Sharing the field among bonds: the XYZ model in a field on a bow tie

Each site has a spin ½ with Pauli matrices X, Y, Z, and a string is a product of these. Enclose the lowest eigenvalue E₀ of
  (a) H = −8X₁X₂ − 2Y₁Y₂ − 4X₁X₃ − Y₁Y₃ − 4X₂X₃ − Y₂Y₃ − 4X₃X₄ − Y₃Y₄ − 4X₃X₅ − Y₃Y₅ − 8X₄X₅ − 2Y₄Y₅ − 6Z₁ − 6Z₂ − 8Z₃ − 6Z₄ − 6Z₅
  (b) H = −7X₁X₂ + Y₁Y₂ + 2Z₁Z₂ − 10X₁X₃ − 2Y₁Y₃ − Z₁Z₃ − 10X₂X₃ − 2Y₂Y₃ − Z₂Z₃ − 10X₃X₄ − 2Y₃Y₄ − Z₃Z₄ − 10X₃X₅ − 2Y₃Y₅ − Z₃Z₅ − 7X₄X₅ + Y₄Y₅ + 2Z₄Z₅ − 6Z₁ − 6Z₂ − 12Z₃ − 6Z₄ − 6Z₅
  (c) H = −3X₁X₂ − 2Y₁Y₂ + Z₁Z₂ − 3X₁X₃ + Y₁Y₃ − 5X₂X₃ − 2Y₂Y₃ − 3X₃X₄ − 2Y₃Y₄ − 3X₃X₅ + Y₃Y₅ − 5X₄X₅ + Z₄Z₅ − 8Z₁ − 6Z₂ − 6Z₃ − 6Z₄ − 6Z₅
  (d) H = −4X₁X₂ − Y₁Y₂ + Z₁Z₂ − 4X₁X₃ + Y₁Y₃ + Z₁Z₃ − 2X₂X₃ − 3X₃X₄ − Y₃Y₄ − 3X₃X₅ − Y₃Y₅ − 2X₄X₅ − Y₄Y₅ − 3Z₁ − 6Z₂ − 6Z₃ − 6Z₄ − 6Z₅

Bounds are rounded outwards (lower ones down, upper ones up). Percentages come from the rounded numbers as printed.

(a) Giving each term its own lowest eigenvalue, E₀ ≥ −72. On one bond, ZZ = q = ±1 is conserved, so YY = −qXX and the second Z is q times the first. That leaves two anticommuting strings, so xXX + yYY + zZZ with fields −b and −b′ has the lowest level qz − √((x − qy)² + (b + qb′)²), listed below for q = 1 and then −1. Each site's field may be divided among its bonds so as to raise the total. Split H into the left sides of
  −8X₁X₂ − 2Y₁Y₂ − 4Z₁ − 4Z₂ ≥ min(−√(6² + 8²), −√(10² + 0²)) = −10
  −4X₁X₃ − Y₁Y₃ − 2Z₁ − 2Z₃ ≥ min(−√(3² + 4²), −√(5² + 0²)) = −5
  −4X₂X₃ − Y₂Y₃ − 2Z₂ − 2Z₃ ≥ −5
  −4X₃X₄ − Y₃Y₄ − 2Z₃ − 2Z₄ ≥ −5
  −4X₃X₅ − Y₃Y₅ − 2Z₃ − 2Z₅ ≥ −5
  −8X₄X₅ − 2Y₄Y₅ − 4Z₄ − 4Z₅ ≥ −10
So E₀ ≥ −40.

Both values of q tie on every bond, as these fields are tuned to make a product state exact. With ⟨Z⟩ = 1/2 and ⟨X⟩ = √3/2 on every site, ⟨H⟩ = −32·(3/4) − 32·(1/2) = −40. The bounds meet, so E₀ = −40.

(b) Term by term, E₀ ≥ −108. Split H into the left sides of
  −7X₁X₂ + Y₁Y₂ + 2Z₁Z₂ − 3Z₁ − 3Z₂ ≥ min(2 − √(8² + 6²), −2 − √(6² + 0²)) = −8
  −10X₁X₃ − 2Y₁Y₃ − Z₁Z₃ − 3Z₁ − 3Z₃ ≥ min(−1 − √(8² + 6²), 1 − √(12² + 0²)) = −11
  −10X₂X₃ − 2Y₂Y₃ − Z₂Z₃ − 3Z₂ − 3Z₃ ≥ −11
  −10X₃X₄ − 2Y₃Y₄ − Z₃Z₄ − 3Z₃ − 3Z₄ ≥ −11
  −10X₃X₅ − 2Y₃Y₅ − Z₃Z₅ − 3Z₃ − 3Z₅ ≥ −11
  −7X₄X₅ + Y₄Y₅ + 2Z₄Z₅ − 3Z₄ − 3Z₅ ≥ −8
So E₀ ≥ −60.

With ⟨Z⟩ = 1/3 and ⟨X⟩ = 2√2/3 on every site, ⟨H⟩ = −54·(8/9) − 36·(1/3) = −60. The bounds meet, so E₀ = −60.

(c) Term by term, E₀ ≥ −64. Split H into the left sides of
  −3X₁X₂ − 2Y₁Y₂ + Z₁Z₂ − 4Z₁ − 3Z₂ ≥ min(1 − √(1² + 7²), −1 − √(5² + 1²)) = −1 − √26
  −3X₁X₃ + Y₁Y₃ − 4Z₁ ≥ min(−√(4² + 4²), −√(2² + 4²)) = −4√2
  −5X₂X₃ − 2Y₂Y₃ − 3Z₂ − (7/2)Z₃ ≥ min(−√(3² + (13/2)²), −√(7² + (1/2)²)) = −√205/2
  −3X₃X₄ − 2Y₃Y₄ − 2Z₃ − 3Z₄ ≥ min(−√(1² + 5²), −√(5² + 1²)) = −√26
  −3X₃X₅ + Y₃Y₅ − (1/2)Z₃ − (7/2)Z₅ ≥ min(−√(4² + 4²), −√(2² + 3²)) = −4√2
  −5X₄X₅ + Z₄Z₅ − 3Z₄ − (5/2)Z₅ ≥ min(1 − √(5² + (11/2)²), −1 − √(5² + (1/2)²)) = 1 − √221/2
So E₀ ≥ −8√2 − 2√26 − √205/2 − √221/2 ≥ −36.1037.

For an upper bound, start from the state with Z₁ = Z₂ = Z₃ = Z₄ = Z₅ = 1. With c = cos θ and s = sin θ, U = exp(iθG/2) has U†PU = cP + i·sPG if P anticommutes with G. Apply U in turn for
  G = X₄Y₅, c₁ = 12/13, s₁ = −5/13
  G = Y₃X₅, c₂ = 12/13, s₂ = −5/13
  G = Y₁X₃, c₃ = 24/25, s₃ = −7/25
  G = Y₂X₃, c₄ = 12/13, s₄ = −5/13
Only products of the fixed strings have nonzero means in the starting state, so ⟨X₁X₂⟩ = s₃s₄ = 7/65, ⟨Y₁Y₂⟩ = ⟨Y₃Y₄⟩ = 0, ⟨Z₁Z₂⟩ = c₃c₄ = 288/325, ⟨X₁X₃⟩ = −s₃ = 7/25, ⟨Y₁Y₃⟩ = c₂s₃c₄ = −1008/4225, ⟨X₂X₃⟩ = −s₄ = 5/13, ⟨Y₂Y₃⟩ = c₂c₃s₄ = −288/845, ⟨X₃X₄⟩ = s₁s₂ = 25/169, ⟨X₃X₅⟩ = −s₂ = 5/13, ⟨Y₃Y₅⟩ = c₁s₂c₃c₄ = −3456/10985, ⟨X₄X₅⟩ = −s₁ = 5/13, ⟨Z₄Z₅⟩ = c₂ = 12/13, ⟨Z₁⟩ = c₃ = 24/25, ⟨Z₂⟩ = c₄ = 12/13, ⟨Z₃⟩ = c₂c₃c₄ = 3456/4225, ⟨Z₄⟩ = c₁ = 12/13, ⟨Z₅⟩ = c₁c₂ = 144/169. This gives ⟨H⟩ = −3·(7/65) + 288/325 − 3·(7/25) − 1008/4225 − 5·(5/13) − 2·(−288/845) − 3·(25/169) − 3·(5/13) − 3456/10985 − 5·(5/13) + 12/13 − 8·(24/25) − 6·(12/13) − 6·(3456/4225) − 6·(12/13) − 6·(144/169) ≤ −33.4464.

Hence −36.1037 ≤ E₀ ≤ −33.4464, a gap of 7.9% of the trial energy's depth below the spectrum's mean (at 0). Numerically (uncertified) E₀ ≈ −34.2332, so the lower bound has 70% of the slack.

(d) Term by term, E₀ ≥ −52. Split H into the left sides of
  −4X₁X₂ − Y₁Y₂ + Z₁Z₂ − (5/2)Z₁ − 4Z₂ ≥ min(1 − √(3² + (13/2)²), −1 − √(5² + (3/2)²)) = −1 − √109/2
  −4X₁X₃ + Y₁Y₃ + Z₁Z₃ − (1/2)Z₁ − 4Z₃ ≥ min(1 − √(5² + (9/2)²), −1 − √(3² + (7/2)²)) = 1 − √181/2
  −2X₂X₃ − 2Z₂ ≥ min(−√(2² + 2²), −√(2² + 2²)) = −2√2
  −3X₃X₄ − Y₃Y₄ − Z₃ − 5Z₄ ≥ min(−√(2² + 6²), −√(4² + 4²)) = −2√10
  −3X₃X₅ − Y₃Y₅ − Z₃ − 4Z₅ ≥ min(−√(2² + 5²), −√(4² + 3²)) = −√29
  −2X₄X₅ − Y₄Y₅ − Z₄ − 2Z₅ ≥ min(−√(1² + 3²), −√(3² + 1²)) = −√10
So E₀ ≥ −2√2 − 3√10 − √29 − √109/2 − √181/2 ≥ −29.6474.

For an upper bound, take these blocks side by side (unnormalized, with Z = 1 on ↑):
  4|↑⟩ + 3|↓⟩ on site 1, with ⟨X₁⟩ = 24/25, ⟨Y₁⟩ = 0, ⟨Z₁⟩ = 7/25
  5|↑⟩ + 2|↓⟩ on site 2, with ⟨X₂⟩ = 20/29, ⟨Y₂⟩ = 0, ⟨Z₂⟩ = 21/29
  2|↑⟩ + |↓⟩ on site 3, with ⟨X₃⟩ = 4/5, ⟨Y₃⟩ = 0, ⟨Z₃⟩ = 3/5
  4|↑⟩ + |↓⟩ on site 4, with ⟨X₄⟩ = 8/17, ⟨Y₄⟩ = 0, ⟨Z₄⟩ = 15/17
  4|↑⟩ + |↓⟩ on site 5, with ⟨X₅⟩ = 8/17, ⟨Y₅⟩ = 0, ⟨Z₅⟩ = 15/17
A term's mean is the product of its parts' means in the blocks. This gives ⟨H⟩ = −4·(24/25)·(20/29) + (7/25)·(21/29) − 4·(24/25)·(4/5) + (7/25)·(3/5) − 2·(20/29)·(4/5) − 3·(4/5)·(8/17) − 3·(4/5)·(8/17) − 2·(8/17)·(8/17) − 3·(7/25) − 6·(21/29) − 6·(3/5) − 6·(15/17) − 6·(15/17) ≤ −28.5277.

Hence −29.6474 ≤ E₀ ≤ −28.5277, a gap of 3.9% of the trial energy's depth below the spectrum's mean (at 0). Numerically E₀ ≈ −28.8974, so the lower bound has 67% of the slack.